When does the tail 1/r⁴ − 1/r⁵ outside a hard core first bind in the s wave? Pointwise and averaged bounds

Take H = −∇² − g v(r) (ħ = 1, mass ½) in the continuum in three dimensions, with v(r) = 1/r⁴ − 1/r⁵ outside a hard core at r = 1, where the wavefunction vanishes. Bound states with ℓ = 0 appear at g = g₁, g₂, …. Write the radial function at zero energy as f/r, and bound g₁ by iterating from f₀ = 1 − 1/r². Compare the start 1 − 1/r⁴, and the case of ℓ = 1.

Bounds are rounded outwards (lower ones down, upper ones up), and Temple's parameter ρ is rounded down. Errors and gaps come from the printed numbers.

Let h = Gf be the bounded solution of −h″ = v f with h(1) = 0. G has a positive kernel and eigenvalues 1/gⱼ, so g₁ lies between the extremes of f/Gf for any positive f (Collatz–Wielandt). Put fₙ₊₁ = Gfₙ.

v f₀ = 1/r⁴ − 1/r⁵ − 1/r⁶ + 1/r⁷
f₁ = 1/15 − 1/(6r²) + 1/(12r³) + 1/(20r⁴) − 1/(30r⁵)
f₀/f₁ has its minimum 1/(1/15) = 15 at r = ∞, and has its maximum, from the slopes, 2/(1/20) = 40 at r = 1. Indeed f₀ − 15f₁ = z²(1 − z)(6 + z − 2z²)/4 ≥ 0, with z = 1/r.
v f₁ = 1/(15r⁴) − 1/(15r⁵) − 1/(6r⁶) + 1/(4r⁷) − 1/(30r⁸) − 1/(12r⁹) + 1/(30r¹⁰)
f₂ = 113/30240 − 1/(90r²) + 1/(180r³) + 1/(120r⁴) − 1/(120r⁵) + 1/(1260r⁶) + 1/(672r⁷) − 1/(2160r⁸)
f₁/f₂ has its minimum (1/15)/(113/30240) = 2016/113 ≈ 17.841 at r = ∞, and has its maximum, from the slopes, (1/20)/(73/30240) = 1512/73 ≈ 20.712 at r = 1.
v f₂ = 113/(30240r⁴) − 113/(30240r⁵) − 1/(90r⁶) + 1/(60r⁷) + 1/(360r⁸) − 1/(60r⁹) + 23/(2520r¹⁰) + 1/(1440r¹¹) − 59/(30240r¹²) + 1/(2160r¹³)
f₃ = 799/3991680 − 113/(181440r²) + 113/(362880r³) + 1/(1800r⁴) − 1/(1800r⁵) − 1/(15120r⁶) + 1/(3360r⁷) − 23/(181440r⁸) − 1/(129600r⁹) + 59/(3326400r¹⁰) − 1/(285120r¹¹)
f₂/f₃ has its minimum (113/30240)/(799/3991680) = 14916/799 ≈ 18.668 at r = ∞, and has its maximum, from the slopes, (73/30240)/(119/950400) = 16060/833 ≈ 19.280 at r = 1. Then f₄ is found in the same way, but not written out.

G is symmetric, so aᵢ₊ⱼ = ∫₁^∞ v fᵢ fⱼ dr depends only on i + j, and each aₖ/aₖ₊₁ is a Rayleigh quotient above g₁.
a₀ = 1/3 − 1/4 − 2/5 + 1/3 + 1/7 − 1/8 = 29/840 ≈ 0.03452381
a₁ = 1/45 − 1/60 − 7/150 + 19/360 + 2/105 − 1/24 + 1/135 + 1/120 − 1/330 = 731/415800 ≈ 0.001758057, a₀/a₁ = 14355/731 ≈ 19.63748
a₂ = 1327/14414400 ≈ 0.00009206072, a₁/a₂ = 76024/3981 ≈ 19.09671
a₃ ≈ 4.848523×10⁻⁶, a₂/a₃ ≈ 18.98737
a₄ ≈ 2.556788×10⁻⁷, a₃/a₄ ≈ 18.96334

Temple's inequality needs a number ρ ≤ g₂. Here Tr G = ∫₁^∞ r v (1 − 1/r) dr = 1/12 ≈ 0.083333, so g₁ ≤ a₁/a₂ ≤ 19.1 gives g₂ ≥ 1/(1/12 − 1/19.1) ≥ 32.2. With ρ = 32.2, g₁ ≥ (ρaₖ₊₁ − aₖ)/(ρaₖ₊₂ − aₖ₊₁) if the numerator is positive, and k = 0 gives about 0.0220856/0.00120630. The row for fₙ gives the extremes of fₙ₋₁/fₙ, and then Temple's lower and Rayleigh's upper bound from the unrounded moments up to a₂ₙ, each pair with its relative gap.

iterate | least ratio | greatest | gap/g₁ | Temple | Rayleigh | gap/g₁
f₁ | 15.0 | 40.0 | 132% | 18.30 | 19.10 | 4.2%
f₂ | 17.8 | 20.8 | 16% | 18.928 | 18.9634 | 0.19%
f₃ | 18.66 | 19.28 | 3.3% | 18.9548 | 18.95665 | 0.0098%
f₄ | 18.885 | 19.026 | 0.74% | 18.956190 | 18.956286 | 0.00051%

A validated node count gives 18.9562655 < g₁ < 18.9562656, and g₂ ≈ 81.89. Measured from the middle of that interval, the last step divided the least ratio's error by 4.2 and Rayleigh's by 19. Knowing g₂ ≥ 81.8 would raise Temple's bound at f₂ to 18.95608, and cut its error from 0.15% to 0.00098%.

Starting instead from f₀ = 1 − 1/r⁴:
v f₀ = 1/r⁴ − 1/r⁵ − 1/r⁸ + 1/r⁹
f₁ = 13/168 − 1/(6r²) + 1/(12r³) + 1/(42r⁶) − 1/(56r⁷)
f₀/f₁ has its minimum 1/(13/168) = 168/13 ≈ 12.923 at r = ∞, and has its maximum, from the slopes, 4/(11/168) = 672/11 ≈ 61.091 at r = 1. Indeed f₀ − (168/13)f₁ = z²(1 − z)(28 + 14z + z² + z³ − 3z⁴)/13 ≥ 0, with z = 1/r.
v f₁ = 13/(168r⁴) − 13/(168r⁵) − 1/(6r⁶) + 1/(4r⁷) − 1/(12r⁸) + 1/(42r¹⁰) − 1/(24r¹¹) + 1/(56r¹²)
f₂ = 299/66528 − 13/(1008r²) + 13/(2016r³) + 1/(120r⁴) − 1/(120r⁵) + 1/(504r⁶) − 1/(3024r⁸) + 1/(2160r⁹) − 1/(6160r¹⁰)
f₁/f₂ has its minimum (13/168)/(299/66528) = 396/23 ≈ 17.217 at r = ∞, and has its maximum, from the slopes, (11/168)/(991/332640) = 21780/991 ≈ 21.978 at r = 1.
a₀ = 1/3 − 1/4 − 2/7 + 1/4 + 1/11 − 1/12 = 17/308 ≈ 0.05519481
a₁ = 160183/60540480 ≈ 0.002645883, a₀/a₁ = 3341520/160183 ≈ 20.86064
a₂ = 3715/27143424 ≈ 0.0001368656, a₁/a₂ = 32677332/1690325 ≈ 19.33198
So a₁/a₂ gives g₁ ≤ 19.34, an error of 2.0% instead of 0.76%, and f₁/f₂ lies between 17.2 and 22.0, a gap of 25% instead of 16%.

For ℓ = 1, the radial function is f/r², −h″ + 2h′/r = v f with h(1) = 0, and aᵢ₊ⱼ = ∫₁^∞ v fᵢ fⱼ dr/r². From f₀ = 1 − 1/r²:
v f₀ = 1/r⁴ − 1/r⁵ − 1/r⁶ + 1/r⁷
f₁ = 17/504 − 1/(10r²) + 1/(18r³) + 1/(28r⁴) − 1/(40r⁵)
f₀/f₁ has its minimum 1/(17/504) = 504/17 ≈ 29.647 at r = ∞, and has its maximum, from the slopes, 2/(13/840) = 1680/13 ≈ 129.23 at r = 1. Indeed f₀ − (504/17)f₁ = z²(1 − z)(167 + 27z − 63z²)/85 ≥ 0, with z = 1/r.
v f₁ = 17/(504r⁴) − 17/(504r⁵) − 1/(10r⁶) + 7/(45r⁷) − 5/(252r⁸) − 17/(280r⁹) + 1/(40r¹⁰)
f₂ = 181459/209563200 − 17/(5040r²) + 17/(9072r³) + 1/(280r⁴) − 7/(1800r⁵) + 5/(13608r⁶) + 17/(19600r⁷) − 1/(3520r⁸)
f₁/f₂ has its minimum (17/504)/(181459/209563200) = 7068600/181459 ≈ 38.954 at r = ∞, and has its maximum, from the slopes, (13/840)/(349/1247400) = 19305/349 ≈ 55.315 at r = 1.
a₀ = 1/5 − 1/6 − 2/7 + 1/4 + 1/9 − 1/10 = 11/1260 ≈ 0.008730159
a₁ = 31459/181621440 ≈ 0.0001732119, a₀/a₁ = 1585584/31459 ≈ 50.40160
a₂ ≈ 3.6558378×10⁻⁶, a₁/a₂ ≈ 47.37954
a₃ ≈ 7.8576754×10⁻⁸, a₂/a₃ ≈ 46.52569
a₄ ≈ 1.6987860×10⁻⁹, a₃/a₄ ≈ 46.25465
Tr G² = 47/85050 ≈ 0.00055262 and g₁ ≤ a₁/a₂ ≤ 47.38 allow ρ = 96.6. Temple's quotient at f₂ is about (3.93468×10⁻⁶)/(8.55260×10⁻⁸), so the moments give 46.00 ≤ g₁ ≤ 46.26, while f₁/f₂ lies between 38.9 and 55.4. These gaps are 0.56% and 36% of the node count's g₁ ≈ 46.12.